A spin-6 Bose gas with collision energies 6, 1, 2, 1, 1, 0, 8: bounds for all particle numbers

N bosons of spin f = 6 share one spatial mode, so each has 13 states. With n_F the number of pairs of total spin F = 0, 2, 4, 6, 8, 10, 12,
H = 6 n₀ + n₂ + 2 n₄ + n₆ + n₈ + 8 n₁₂.
Bound the ground-state energy E_N for every N, and the energy per pair e = lim 2E_N/N².

Bounds are rounded outwards (lower ones down, upper ones up), and the certificate's constant and x_F terms down. Gaps and percentages come from the printed numbers, and pair fractions are rounded to sum to 1.

The energy per pair is linear in the fractions x_F of pairs with each F, and any condensate bounds it from above. In one Zeeman state the x_F are squared Clebsch–Gordan coefficients, and the energies are about 8 for |6⟩, 4.174 for |5⟩, 3.618 for |4⟩, 3.317 for |3⟩, 3.356 for |2⟩, 3.187 for |1⟩ and 3.534 for |0⟩. The lowest has x = (0, 21/143, 280/2431, 420/3553, 360/2717, 16170/96577, 2376/7429). Among all superpositions of two Zeeman states, the following have the two lowest interior minima. The state √p |4⟩ + √(1 − p) |−3⟩ has at most (1581/437) p² + 3.31728 (1 − p)² + 1.74398 p(1 − p), which is at most 2.1655 at p = 0.471. The state √p |4⟩ + √(1 − p) |−2⟩ has at most (1581/437) p² + 3.35596 (1 − p)² + 1.71728 p(1 − p), which is at most 2.1696 at p = 19/40. Varying all 13 amplitudes gives e ≤ 1.9766, with x ≈ (0.001, 0.076, 0.081, 0.221, 0.100, 0.344, 0.177).

For k = 1, …, 12, the rank-k multipole's square, N + 2 Σ R_k(F) n_F with the 6j symbol R_k(F) = 13{6 6 F; 6 6 k}, isn't negative. So G_k = Σ R_k(F) x_F ≥ −1/(N − 1), which tends to 0. Minimizing over the x_F under such conditions bounds e from below. Start from e ≥ 0 at x₁₀ = 1, and each time impose the violated one that gains most. Only the closest runners-up are named, and bounds come from the unrounded minima.
1. G₃ = (−308 x₀ − 184 x₂ + 19 x₄ + 140 x₆ + 58 x₈ − 132 x₁₀ + 121 x₁₂)/308 is −3/7 there. Imposing G₃ ≥ 0 gives e ≥ 0.4852, at x₆ = 33/68 and x₁₀ = 35/68. In its place, G₂ (which was −0.36) would give 0.3110 and G₄ (which was −0.034) would give 0.0846.
2. G₂ = (770 x₀ + 609 x₂ + 280 x₄ − 105 x₆ − 370 x₈ − 275 x₁₀ + 484 x₁₂)/770 is −0.25 there. Imposing G₂ ≥ 0 gives e ≥ 0.7354, at x₂ ≈ 0.210, x₆ ≈ 0.525 and x₁₀ ≈ 0.265. In its place, G₁ (which was −0.083) would give 0.7223, G₄ (which was −0.15) would give 0.5662 and G₈ (which was −0.097) would give 0.5365.
3. G₁ = (−42 x₀ − 39 x₂ − 32 x₄ − 21 x₆ − 6 x₈ + 13 x₁₀ + 36 x₁₂)/42 is −0.38 there. Imposing G₁ ≥ 0 gives e ≥ 1.8033, at x₂ ≈ 0.099, x₆ ≈ 0.346, x₁₀ ≈ 0.385 and x₁₂ ≈ 0.170. In its place, G₈ (which was −0.24) would give 0.9830.
4. G₈ = (49742 x₀ − 23902 x₂ + 17461 x₄ − 16485 x₆ + 18657 x₈ + 6193 x₁₀ + 121 x₁₂)/49742 is −0.114 there. Imposing G₈ ≥ 0 gives e ≥ 1.8920, at x₂ ≈ 0.0306, x₄ ≈ 0.1421, x₆ ≈ 0.2590, x₁₀ ≈ 0.4035 and x₁₂ ≈ 0.1648. In its place, G₄ (which was −0.034) would give 1.8654.
5. G₄ = (47124 x₀ + 17136 x₂ − 17297 x₄ − 12600 x₆ + 16542 x₈ − 1584 x₁₀ + 9801 x₁₂)/47124 is −0.0896 there. Imposing G₄ ≥ 0 gives e ≥ 1.9736, at x₂ ≈ 0.077, x₄ ≈ 0.081, x₆ ≈ 0.220, x₈ ≈ 0.101, x₁₀ ≈ 0.344 and x₁₂ ≈ 0.177.
All 12 now hold. As Σ x_F = 1,
6 x₀ + x₂ + 2 x₄ + x₆ + x₈ + 8 x₁₂ ≥ 1.97361 + 3.0982 G₃ + 4.1679 G₂ + 2.3296 G₁ + 1.2224 G₈ + 0.9114 G₄ + 3.15249 x₀,
so for every N, 1.97361 N(N − 1) − 11.7295 N ≤ 2E_N ≤ 1.9766 N(N − 1). This certificate is rounded.

Unrounded, the best condensate has, for k ≤ 8, G₁ ≈ 0, G₂ ≈ 0.00010, G₃ ≈ 0, G₄ ≈ 6.0×10⁻⁵, G₅ ≈ 0.10, G₆ ≈ 0.16, G₇ ≈ 0.11, G₈ ≈ 4.0×10⁻⁵. With its energy rounded up to 1.9766, the excess of 0.00299 over 1.97361 comes from the certificate's terms (multiplier times value in the unrounded state), led by 3.15249·0.000731 for x₀ (77%) and 4.1679·0.000103 for G₂ (14%). The other 9% is rounding and smaller terms.

Any q of the bosons have at least the q-particle ground energy, so that energy per pair also bounds e. It can be taken for the plain H, or after subtracting the best multiples of the G_k.
q | levels | e ≥, plain | e ≥, with G_k | gap | time
2 | 7 | 0.0000 | 1.9736 | 0.35% | 1 ms
3 | 25 | 0.3277 | 1.9736 | 0.35% | 0.2 s
4 | 86 | 0.5374 | 1.9736 | 0.35% | 0.3 s
6 | 676 | 0.7582 | 1.9736 | 0.35% | 2 s
Gaps are shares of 37/13 − 1.9766, the gain over the mean pair energy. So 1.9736 ≤ e ≤ 1.9766. With the energy capped at that upper bound, the linear program proves that the optimal condensate has x₀ ≤ 0.001 and a spin per boson, √(42 G₁), of at most 0.23.

At finite N, the bounds on E_N are:
N | ≥ (same certificate) | ≥ (linear program at this N) | ≤ (diagonalization) | ≤ (condensate)
4 | −11.7 | 0.6 | 3.3 | 11.9
5 | −9.6 | 2.6 | 6.9 | 19.8
6 | −5.6 | 5.3 | 11.4 | 29.7
8 | 8.3 | 13.0 | 29.9 | 55.4
9 | 18.2 | 20.7 | 43.7 | 71.2